Delsarte–Yudin bounds for 84 particles on the sphere S² with the logarithmic repulsion −ln r

N = 84 classical particles lie on the unit sphere in ℝ³, and r is the chord between two. The energy E sums −ln r over all 3486 pairs, and E₀ is its minimum.

Bounds are rounded outwards (lower ones down, upper ones up). Gaps come from the printed bounds, and shares of the gap are rounded so that they add up.

With t = x·y = 1 − r²/2, a pair has f(t) = −½ ln(2 − 2t). The zonal polynomials of S² are P₁ = t, P₂ = (3t² − 1)/2, P₃ = (5t³ − 3t)/2, P₄ = (35t⁴ − 30t² + 3)/8, P₅ = (63t⁵ − 70t³ + 15t)/8, P₆ = (231t⁶ − 315t⁴ + 105t² − 5)/16, … By the addition theorem, each structure factor S_k = 1 + (1/42) Σ_pairs P_k(t) is a sum of squares. For h = Σ c_k P_k,
E = 3528 c₀ − 42 h(1) + Σ_pairs (f − h) + 42 Σ_(k≥1) c_k S_k,
so E₀ ≥ 3528 c₀ − 42 h(1) if h ≤ f and c₁, c₂, … ≥ 0.

Where should h touch f? The uniform moments are ⟨t^j⟩ = 0, 1/3, 0, 1/5, 0, 1/7, 0, 1/9, 0, … If S₁ to S_m vanished, a particle's 83 partners would have Σ t^j = 84⟨t^j⟩ − 1 = −1, 27, −1, 79/5, −1, 11, −1, 25/3, −1, … up to j = m. Rule m, the Gauss or Radau quadrature for these sums, puts w partners at each root t of a polynomial. As f's derivatives are nonnegative, its Hermite interpolant there is an h ≤ f. Each has c_k ≥ 0, and proves E₀ ≥ 42 Σ w f. The last column is the rule's own 1 + Σ w P_(m+1)(t), which no real configuration can make negative. The table skips some m, and its entries are calculated from the unrounded t and w.
m | polynomial | t (w) | f(t) | lower bound | S_(m+1)
1 | 83t + 1 | −0.012 (83) | −0.3526 | −1230 | −40
2 | (t + 1)(41t − 13) | −1 (20.74), 0.317 (62.26) | −0.6931, −0.1559 | −1012 | −44
3 | 40t² + t − 13 | −0.583 (41.47), 0.558 (41.53) | −0.5761, 0.06134 | −897 | −31
4 | (t + 1)(65t² − 24t − 13) | −1 (9.21), −0.299 (42.49), 0.668 (31.3) | −0.6931, −0.4775, 0.2054 | −850.2 | −33
5 | 125t³ + 5t² − 73t − 1 | −0.778 (23.01), −0.014 (36.83), 0.751 (23.16) | −0.6342, −0.3534, 0.3494 | −819.8 | −25
7 | 595t⁴ + 35t³ − 495t² − 15t + 48 | −0.863 (14.38), −0.350 (26.97), 0.320 (27), 0.835 (14.65) | −0.6577, −0.4967, −0.1541, 0.5545 | −793.5 | −21
11 | 264t⁶ + 33t⁵ − 345t⁴ − 30t³ + 110t² + 5t − 5 | −0.934 (7.03), −0.669 (14.8), −0.256 (19.2), 0.210 (19.24), 0.625 (14.96), 0.899 (7.77) | −0.6764, −0.6027, −0.4607, −0.2285, 0.1441, 0.7999 | −778.71 | −15
15 | degree 8 | −0.963 (3.91), −0.813 (8.62), …, 0.440 (13.14), 0.720 (10.14), 0.914 (6) | −0.6839, −0.6440, …, −0.05679, 0.2894, 0.8786 | −776.777 | −2.7
16 | degree 9 | −1 (0.78), −0.932 (4.86), …, 0.446 (12.85), 0.721 (10.02), 0.914 (5.98) | −0.6931, −0.6757, …, −0.05089, 0.2926, 0.8796 | −776.763 | 9.2
At m = 17, the rule has a root outside (−1, 1). Rule 16 has S₁₈ = 15, S₁₉ = −9.5, S₂₀ = −1.5, S₂₁ = 0.62, S₂₂ = −0.61.

For an explicit h of degree 5, round the nodes to −0.8, −0.8, 0, 0, 0.8, 0.8 (doubled where h is tangent). Calculated unrounded and shown to 4 decimals, f's divided differences are
order 0: −0.6405, −0.6405, −0.3466, −0.3466, 0.4581, 0.4581
order 1: 0.2778, 0.3674, 0.5, 1.0059, 2.5
order 2: 0.112, 0.1658, 0.6324, 1.8676
order 3: 0.0673, 0.2916, 1.5441
order 4: 0.1402, 0.7828
order 5: 0.4016
h = −0.6405 + 0.2778(t + 0.8) + 0.112(t + 0.8)² + 0.0673(t + 0.8)²t + 0.1402(t + 0.8)²t² + 0.4016(t + 0.8)²t²(t − 0.8)
= −0.3466 + 0.5t + 0.1037t² + 0.0346t³ + 0.4615t⁴ + 0.4016t⁵
= −0.2197 + 0.6929 P₁ + 0.3329 P₂ + 0.1923 P₃ + 0.1055 P₄ + 0.051 P₅.
Here f − h = (t + 0.8)²t²(t − 0.8)² f⁽⁶⁾(ξ)/720 ≥ 0, h(1) = 1.155 and E₀ ≥ −824.

Rule 16 violates S₁₉ ≥ 0. Linear programs go further, with h ≤ f proved in interval arithmetic.
degree | k > 16 held at S_k ≈ 0 | nearest shells t (w) with w ≥ 0.01, uncertified | lower bound | next S_k ≤ −0.002 (k ≤ 42) | seconds
19 | 19 | 0.448 (12.77), 0.722 (9.99), 0.914 (5.98) | −776.761 | S₂₀ = −10 | 0.06
20 | 19, 20 | 0.452 (12.52), 0.722 (9.94), 0.914 (5.97) | −776.757 | S₂₁ = −9.9 | 0.08
21 | 19, 20, 21 | 0.466 (11.27), 0.724 (9.77), 0.914 (5.95) | −776.748 | S₂₂ = −5.2 | 0.07
22 | 19, 20, 21, 22 | 0.484 (9.22), 0.726 (9.63), 0.914 (5.94) | −776.744 | S₂₃ = −7.8 | 0.09
42 | 19, 20, 21, 22, 23, 24, 25, 26, 27, 31, 32, 36, 37, 38, 39, 40, 41 | 0.677 (5.55), 0.754 (5.23), 0.915 (5.81) | −776.702 | – | 0.2

The best of 1000 numerical descents has, numerically, the point group C2, 43 kinds of site and the Delaunay coordinations 5 (×12), 6 (×72), with t from −1 to 0.930. Its verified energy gives −776.702 ≤ E₀ ≤ −776.545. Random positions average −673.3, so the correlation energy (the amount that the upper bound saves) is 103.2. Relative to the correlation energy, the gap is 439% at degree 1, 228% at 2, 117% at 3, 71% at 4, 42% at 5, 16% at 7, 2.1% at 11, 0.22% at 15, 0.21% at 16, 0.21% at 19, 0.21% at 20, 0.20% at 21, 0.19% at 22 and 0.15% at 42.

Of the remaining gap of 0.157, Σ (f − h) supplies 52.2% (all shares are uncertified, and from unrounded values). Here the trial's pairs are assigned to the relaxed optimum's nearest shell in t, for the first 7 of 17:
r | partners, relaxed | partners, trial | share of gap
0.412 | 5.81 | 5.95 | 38.4%
0.701 | 5.23 | 5.05 | 3.1%
0.804 | 5.55 | 5.95 | 0.6%
1.040 | 9.18 | 8.67 | 0.2%
1.156 | 4.85 | 4.71 | under 0.1%
1.265 | 0.91 | 3 | under 0.1%
1.342 | 10.1 | 7.02 | under 0.1%
The S_k supply 47.8%, with 23.0% from those that the next table leaves out. Forbidding P_k at degree 42 adds the last column to the relative gap. A 0 means zero within the solvers' tolerance.
k | c_k | relaxed S_k | trial S_k | share of gap | loss
1 | 0.732 | 0 | 0 | 0% | 1200%
2 | 0.388 | 0 | 3.1×10⁻⁶ | under 0.1% | 370%
8 | 0.0468 | 0 | 0.0047 | 5.9% | 13%
12 | 0.00787 | 0 | 0.045 | 9.6% | 1.6%
14 | 0.00182 | 0 | 0.052 | 2.6% | 0.36%
15 | 0.000663 | 0 | 0.12 | 2.1% | 0.099%
16 | 0 | 2.1 | 4.8 | 0% | 0
17 | 0 | 11 | 6.5 | 0% | 0
18 | 0 | 1.6 | 1.4 | 0% | 0
19 | 0.000281 | 0 | 0.60 | 4.6% | 0.037%

No slack term can exceed the gap, so a ground state has every r ≥ 0.19 (by interval bounds on the last f − h; the trial's least is 0.373) and S₁ ≤ 0.157/(42c₁) ≤ 0.0052, or |Σx| ≤ 0.67.